Three strictly correlated electrons in a nanocrystal of 9 cubes

In continuous space, the density ρ is constant on unit cubes, listed with their lowest corners: A (0,1,0) 0.5, B (0,0,1) 0.3, C (0,1,1) 0.45, D (0,2,1) 0.5, E (0,0,2) 0.1, F (0,1,2) 0.2, G (1,1,2) 0.5, H (0,2,2) 0.35, J (0,1,3) 0.1. Pairs at distance d repel with w = 1/d. V is the least mean repulsion of any plan, a joint distribution of the 3 positions with density ρ.

Bounds on V are rounded outwards (lower ones down, upper ones up). Gaps come from the printed numbers.

With ∫rρ = (2, 4.95, 5.35) and ∫r²ρ = 23.200, the mean d² of a pair is at most (23.200 − 57.125/3) ≈ 4.158, which would need a fixed centre of mass. As w is falling and convex in d², V ≥ 1.471.

A plan on cell centres becomes a continuous one, with the same distances, when all particles slide together across their cells. This one gives V ≤ 1.870:
probability | cells | d² | repulsion, rounded
0.05 | ACG | 1, 5, 2 | 1.0000 + 0.4472 + 0.7071 = 2.1543
0.1 | ACH | 1, 5, 2 | 1.0000 + 0.4472 + 0.7071 = 2.1543
0.1 | ACJ | 1, 9, 4 | 1.0000 + 0.3333 + 0.5000 = 1.8333
0.2 | ADF | 2, 4, 2 | 0.7071 + 0.5000 + 0.7071 = 1.9142
0.05 | AGH | 5, 5, 2 | 0.4472 + 0.4472 + 0.7071 = 1.6015
0.3 | BDG | 4, 3, 3 | 0.5000 + 0.5774 + 0.5774 = 1.6548
0.1 | CEH | 2, 2, 4 | 0.7071 + 0.7071 + 0.5000 = 1.9142
0.1 | CGH | 2, 2, 2 | 0.7071 + 0.7071 + 0.7071 = 2.1213

For a lower bound, take any plan and round each coordinate up or down at random, independently and without bias, to a mesh of spacing h. That adds a variance of h²/6 on average, so if w″ ≤ κ the repulsion rises by at most κh²/6 for each pair and axis, or 3κh²/2 in all. Lowering 1/d to (3c² − d²)/(2c³) for d < c makes κ = 2/c³. Whatever the plan, each cell's weight goes equally to its corners, giving node occupations m. So for any potential u on the nodes, the rounded plan costs at least the mesh bound, Σmu + min(repulsion − Σu), minimized over all their configurations. For h = 1 and c = 2.2, with an optimal u rounded:
y = 1, z = 0, x = 0, 1: m = 0.0625, 0.0625; u = 0.109, 0.126
y = 2, z = 0, x = 0, 1: m = 0.0625, 0.0625; u = 0.146, 0.157
y = 0, z = 1, x = 0, 1: m = 0.0375, 0.0375; u = 0.109, 0.126
y = 1, z = 1, x = 0, 1: m = 0.15625, 0.15625; u = 0.324, 0.359
y = 2, z = 1, x = 0, 1: m = 0.18125, 0.18125; u = 0.38, 0.418
y = 3, z = 1, x = 0, 1: m = 0.0625, 0.0625; u = 0.202, 0.233
y = 0, z = 2, x = 0, 1: m = 0.05, 0.05; u = 0.152, 0.165
y = 1, z = 2, x = 0, 1, 2: m = 0.13125, 0.19375, 0.0625; u = 0.384, 0.423, 0.216
y = 2, z = 2, x = 0, 1, 2: m = 0.1875, 0.25, 0.0625; u = 0.445, 0.47, 0.265
y = 3, z = 2, x = 0, 1: m = 0.10625, 0.10625; u = 0.258, 0.288
y = 0, z = 3, x = 0, 1: m = 0.0125, 0.0125; u = 0.039, 0.038
y = 1, z = 3, x = 0, 1, 2: m = 0.05, 0.1125, 0.0625; u = 0.206, 0.241, 0.092
y = 2, z = 3, x = 0, 1, 2: m = 0.08125, 0.14375, 0.0625; u = 0.264, 0.292, 0.136
y = 3, z = 3, x = 0, 1: m = 0.04375, 0.04375; u = 0.114, 0.138
y = 1, z = 4, x = 0, 1: m = 0.0125, 0.0125; u = 0, 0
y = 2, z = 4, x = 0, 1: m = 0.0125, 0.0125; u = 0.022, 0.031
Rounded down, Σmu is 0.8859 and the minimum is 0.4484, with particles at (1, 2, 1), (0, 0, 2) and (1, 2, 3).

Finer meshes, with upper bounds from sliding plans across cells of side h (the best of which stands for V in gap/V), give
h | nodes | c | mesh bound | 3κh²/2, rounded up | V ≥ | V ≤ | gap/V | time
1 | 36 | 2.2 | 1.334 | 0.282 | 1.052 | 1.870 | 51% | 0.03 s
1/2 | 159 | 1.9 | 1.483 | 0.110 | 1.373 | 1.624 | 16% | 0.4 s
1/3 | 424 | 1.8 | 1.521 | 0.058 | 1.463 | 1.599 | 8.5% | 7 s
None of these lower bounds beats the first one, from the moments.

Averages over the finest plan (uncertified):
one electron in | the others' centre | nearest neighbour
A, around (0.5, 1.5, 0.5) | (0.7, 1.7, 2.3) | 1.8
B, around (0.5, 0.5, 1.5) | (0.7, 2.0, 2.0) | 1.8
C, around (0.5, 1.5, 1.5) | (0.8, 1.8, 2.0) | 1.6
D, around (0.5, 2.5, 1.5) | (0.7, 1.2, 1.9) | 1.6
E, around (0.5, 0.5, 2.5) | (0.7, 2.0, 1.4) | 1.8
F, around (0.5, 1.5, 2.5) | (0.7, 1.8, 1.3) | 1.7
G, around (1.5, 1.5, 2.5) | (0.4, 1.7, 1.4) | 1.7
H, around (0.5, 2.5, 2.5) | (0.7, 1.3, 1.5) | 1.7
J, around (0.5, 1.5, 3.5) | (0.6, 1.8, 1.3) | 2.0